Delsarte–Yudin and Cohn–Woo three-point bounds for 15 axes on ℝP² with the image-screened repulsion 1/r − 1/√(r² + 0.09)

N = 15 undirected axes in ℝ³ act as classical particles. Two at an angle θ have the distance r = sin θ. The energy E sums 1/r − 1/√(r² + 0.09) over all 105 pairs, and E₀ is its minimum.

Bounds are rounded outwards (lower ones down, upper ones up). The percentages that pairs and triples leave or close come from the printed bounds, and shares of the slack are rounded so that they add up.

Write 1/r − 1/√(r² + 0.09) as f(t), with t = cos²θ. The zonal polynomials of ℝP² are P₁ = (3t − 1)/2, P₂ = (35t² − 30t + 3)/8, P₃ = (231t³ − 315t² + 105t − 5)/16, P₄ = (6435t⁴ − 12012t³ + 6930t² − 1260t + 35)/128, … By the addition theorem, each structure factor S_k = 1 + (2/15) Σ_pairs P_k(t) is a sum of squares. For h = Σ c_k P_k,
E = 112.5 c₀ − 7.5 h(1) + Σ_pairs (f − h) + 7.5 Σ_(k≥1) c_k S_k,
so E₀ ≥ 112.5 c₀ − 7.5 h(1) if h ≤ f and c₁, c₂, … ≥ 0.

Where should h touch f? The uniform moments are ⟨t^j⟩ = 1/3, 1/5, 1/7, 1/9, … If S₁ to S_m vanished, a particle's 14 partners would have Σ t^j = 15⟨t^j⟩ − 1 = 4, 2, 8/7, 2/3, … up to j = m. Rule m, the Gauss or Radau quadrature for these sums, puts w partners at each root t of a polynomial. As f's derivatives are nonnegative, its Hermite interpolant there is an h ≤ f. Each has c_k ≥ 0, and proves E₀ ≥ 7.5 Σ w f. The last column is the rule's own 1 + Σ w P_(m+1)(t), which no real configuration can make negative. All entries are calculated from the unrounded t and w.
m | polynomial | t (w) | f(t) | lower bound | S_(m+1)
1 | 7t − 2 | 2/7 (14) | 0.06816 | 7.15 | −3.8
2 | t(2t − 1) | 0 (6), 1/2 (8) | 0.04217, 0.1123 | 8.637 | −2.1
3 | 21t² − 14t + 1 | 0.081 (8.32), 0.585 (5.68) | 0.04764, 0.1453 | 9.1581 | 0
The rule for m = 4 is the same. Rule 3 has S₅ = 4.8, S₆ = −0.85, S₇ = 0.40, S₈ = 0.77, S₉ = 1.3. Imposing S_k ≥ 0 up to k = 16 gives 9.1811.

For an explicit h of degree 3, round the nodes to 0.1, 0.1, 0.6, 0.6 (doubled where h is tangent). Calculated unrounded and shown to 6 decimals, f's divided differences are
order 0: 0.049055, 0.049055, 0.152567, 0.152567
order 1: 0.078012, 0.207025, 0.518698
order 2: 0.258026, 0.623345
order 3: 0.730636
h = 0.049055 + 0.078012(t − 0.1) + 0.258026(t − 0.1)² + 0.730636(t − 0.1)²(t − 0.6)
= 0.03945 + 0.12139t − 0.326483t² + 0.730636t³
= 0.118993 + 0.242287 P₁ + 0.153106 P₂ + 0.050607 P₃.
Here f − h = (t − 0.1)²(t − 0.6)² f⁽⁴⁾(ξ)/24 ≥ 0, h(1) = 0.564993 and E₀ ≥ 9.149.

Could real particles follow rule 3? Call its shells A, B. The polynomials ℓ_a = Σ ℓ_ak P_k that are 1 on shell a and 0 on the others are 0.5 − 1.3229 P₁, 0.5 + 1.3229 P₁. Sums of their products would be uniform averages, so a pair in shell c, at t, would carry 15 Σ ℓ_ak ℓ_bk P_k(t)/n_k − ℓ_a(1)δ_bc − ℓ_b(1)δ_ac triangles with the other sides a and b, where n_k = 1, 5 counts harmonics. The table uses the unrounded t and ℓ.
ab on c | Gram determinant (best signs) | count
AA on A | 0.802 | 3.411
AB on A | 0.376 | 3.911
BB on A | 0.082 | 1.766
AA on B | 0.376 | 5.734
AB on B | 0.082 | 2.589
BB on B | 0.14 | 2.089
The counts aren't all integers.

For three distinct particles x, y, z let u = x·y, v = x·z, p = y·z − uv and q = (1 − u²)(1 − v²). The zonal polynomials of the azimuths about x become Q₀ = 1, Q₁ = p, Q₂ = 2p² − q, Q₃ = 4p³ − 3pq, Q₄ = 8p⁴ − 8p²q + q², Q₅ = 16p⁵ − 20p³q + 5pq², … Averaged over triples, for i, j of the parity of k, M_k[i, j] = 13⟨u^i v^j Q_k⟩ + ⟨u^(i+j) (1 − u²)^k⟩ is positive semidefinite, by the same addition theorem, and the Gram determinant requires q ≥ p². A semidefinite program adds this up to total degree D, and interval arithmetic verifies its bound.
D | moments | nearest shells t (w) with w > 0.06, uncertified | lower bound | seconds
12 | 33 | 0.05 (4.9), 0.14 (3.6), 0.59 (5.5) | no gain | 0.7
16 | 63 | 0 (0.3), 0.06 (5.4), 0.15 (2.9), 0.57 (0.5), 0.59 (4.9) | 9.1826 | 0.9
20 | 107 | 0 (0.3), 0.05 (4.8), 0.15 (3.4), 0.38 (0.3), 0.6 (5.2) | 9.2067 | 8.8
24 | 168 | …, 0.06 (3.4), 0.12 (3.8), 0.29 (0.8), 0.51 (0.5), 0.6 (4.8) | 9.2196 | 40

The best of 1000 numerical descents has, numerically, the point group D3d, 4 kinds of site (6 + 3 + 3 + 3) and the Delaunay coordinations 5 (×6), 6 (×9), with t from 0.002 to 0.636. Its verified energy gives 9.2196 ≤ E₀ ≤ 9.2463. Pairs alone leave 0.71% of the upper bound. Triples close 0% of that at D = 12, 2.3% at D = 16, 39.3% at D = 20 and 59.0% at D = 24, leaving 0.29%.

At D = 20 the gain over pairs (uncertified) falls to 92% without M₀, 50% without M₁, 53% without M₂, 55% without M₃, 68% without M₄ and 65% without M₅. It stays above 95% without q ≥ p². These tests don't cover the other constraints. At D = 24, S₁ to S₇ are 0.00082, 0.0014, 0.017, 0.35, 3.6, 0.35, 0.056 in the relaxed optimum and 1.6×10⁻⁵, 0.0075, 0.041, 0.31, 3.7, 0.20, 0.10 in the trial. On the trial, the certificate's slack comes from M₅ (25%), penalized triangles (15%), M₁ (14%), M₄ (12%), M₀ (9%), M₆ (7%), M₂ (7%) and smaller terms (11%). No pair's slack can exceed the gap, so interval bounds on it show that a ground state has every r ≥ 0.33.